An off-centre donor in a parabolic wire

The confinement has ω_x = 2 and ω_y = 2. In effective atomic units and without spin, H = ½p² + 2(x − 2)² + 2y² − 1/r. Enclose E, the lowest level with even parity under y → −y and even parity under z → −z, in the 3D continuum.

Bounds, including intermediate ones, are rounded outwards (lower ones down, upper ones up). Gaps and percentages come from the printed numbers.

Expanded, H = H₀ − 1/r with H₀ = ½p² + 2ρ² − 8x + 8, where ρ² = x² + y². Its normal modes have Ω = 2 along x; Ω = 2 along y, and motion along z is free. So its spectrum in the sector starts at E₀ = 2.

Dropping the harmonic terms leaves the Coulomb level n = 1, so E ≥ −1/2. Giving 0.285p² to the attraction puts its level n = 1 at −0.5/0.57. Then H₀ − 0.285p² starts at 2·√0.43 ≥ 1.3114. Together, E ≥ 0.4342. From above, the trial function e^(−λr) with nℓ, abs(m) = 1s, 0 has ⟨H⟩ = 0.5λ² − λ + 8 + 4/λ², and λ = 2 gives E ≤ 9.

To prove E ≥ ε, show that H − ε has no negative eigenvalue. For a share t of the kinetic energy, write H − ε = [t(p² + λ²)/2 − 1/r] + W. The bracket is diagonal in the Sturmians, which are Coulomb functions with the common exponent λ and ⟨1/r⟩ = 1. Its entries are tλn − 1, with n = radial nodes + ℓ + 1, so only the first few are negative. If W ≥ 0, then W ≥ WP(PWP)⁻¹PW for any projector P (Aronszajn), and with P on a few Sturmians that leaves a finite matrix. For one function φ, with w = ⟨s, Wφ⟩ on each Sturmian s, the determinant changes sign, so that one negative eigenvalue is lifted, if ⟨φ, Wφ⟩ + Σw²/(tλn − 1) < 0. Sturmians left out of a table have w = 0.

Take t = 0.25, λ = 2.5 and ε = 0.95. Then H₀ − 0.125p² starts at 2·√0.75 ≥ 1.7320. That is at least ε + tλ²/2 = 1.73125, so W ≥ 0. For the single Sturmian φ with nℓ, abs(m) = 1s, 0,
  Wφ = [1.875/r + 3.925 + 2ρ² − 8x]φ.
The table has each operator's element between s and φ at λ = 1. By scaling, w is their sum with the weights 3.925/2.5 = 1.57, 2/2.5³ = 0.128 and −8/2.5² = −1.28, plus 1.875 for s = φ.
s (nℓ, abs(m)) | overlap | ρ² | x | w | tλn − 1 | w²/(tλn − 1)
1s, 0 | 1 | 2 | 0 | 3.701 | −0.375 | −36.53
2s, 0 | −√2/2 | −3√2 | 0 | −1.653 | 0.25 | 10.93
2p, 1 | 0 | 0 | −√2 | 1.810 | 0.25 | 13.10
3s, 0 | 0 | 2√3 | 0 | 0.4434 | 0.875 | 0.2247
3p, 1 | 0 | 0 | √2/2 | −0.9051 | 0.875 | 0.9362
3d, 0 | 0 | −√6 | 0 | −0.3135 | 0.875 | 0.1123
4s, 0 | 0 | −1 | 0 | −0.1280 | 1.5 | 0.011
4d, 0 | 0 | 1 | 0 | 0.1280 | 1.5 | 0.011
The last column and ⟨φ, Wφ⟩ = 3.701 add up to −7.5 < 0. That lifts the bracket's only negative entry, so E ≥ 0.95.

Now P takes all Sturmians with n ≤ N. The upper bound is Rayleigh–Ritz's in the same shells, with its own λ, and both are checked in interval arithmetic.
N | functions | λ | t | lower | upper | gap/binding | seconds, given λ
1 | 1 | 2.5 | 0.25 | 0.95 | 9.0 | 21 | 0.03
2 | 3 | 2.5 | 0.16 | 1.33 | 5.1 | 9.9 | 0.03
3 | 7 | 2.5 | 0.125 | 1.48 | 3.2 | 4.5 | 0.04
5 | 22 | 2.5 | 0.11 | 1.543 | 2.04 | 1.3 | 0.03
7 | 50 | 2.5 | 0.103 | 1.566 | 1.74 | 0.46 | 0.06
10 | 125 | 3 | 0.074 | 1.590 | 1.644 | 0.14 | 0.06
14 | 308 | 4 | 0.043 | 1.6103 | 1.6228 | 0.033 | 0.3
17 | 525 | 4 | 0.042 | 1.6157 | 1.6200 | 0.011 | 2
The binding energy obeys 0.3800 ≤ E₀ − E ≤ 0.3843, and relative gaps use its lower end. The earlier lower bounds fall short of the best upper one by 558% (free atom), 312% (shared kinetic energy) and 176% (one-function projection).

Keeping only the lowest angular momenta, at N = 14 and the same λ, with t searched afresh:
max ℓ | its weight in ψ at N = 17 (uncertified) | lower | upper
0 | 0.1849 | 0.82 | 8.9
1 | 0.3264 | 1.22 | 4.8
2 | 0.2198 | 1.40 | 2.9
3 | 0.1271 | 1.49 | 2.16
4 | 0.0718 | 1.540 | 1.88

The best Ritz function's moments (uncertified), with the first trial's in brackets, are ⟨1/r⟩ ≈ 0.441 (2.00), ⟨x²⟩ ≈ 4.08 (0.250), ⟨y²⟩ ≈ 0.248 (0.250), ⟨z²⟩ ≈ 2.34 (0.250) and ⟨x⟩ ≈ 1.95 (0).

Varying a factor on the confining frequencies:
factor | E₀ | binding at least | at most
0.3 | 0.6 | 0.48240 | 0.48242
0.7 | 1.4 | 0.3896 | 0.3924
1 | 2 | 0.3800 | 0.3843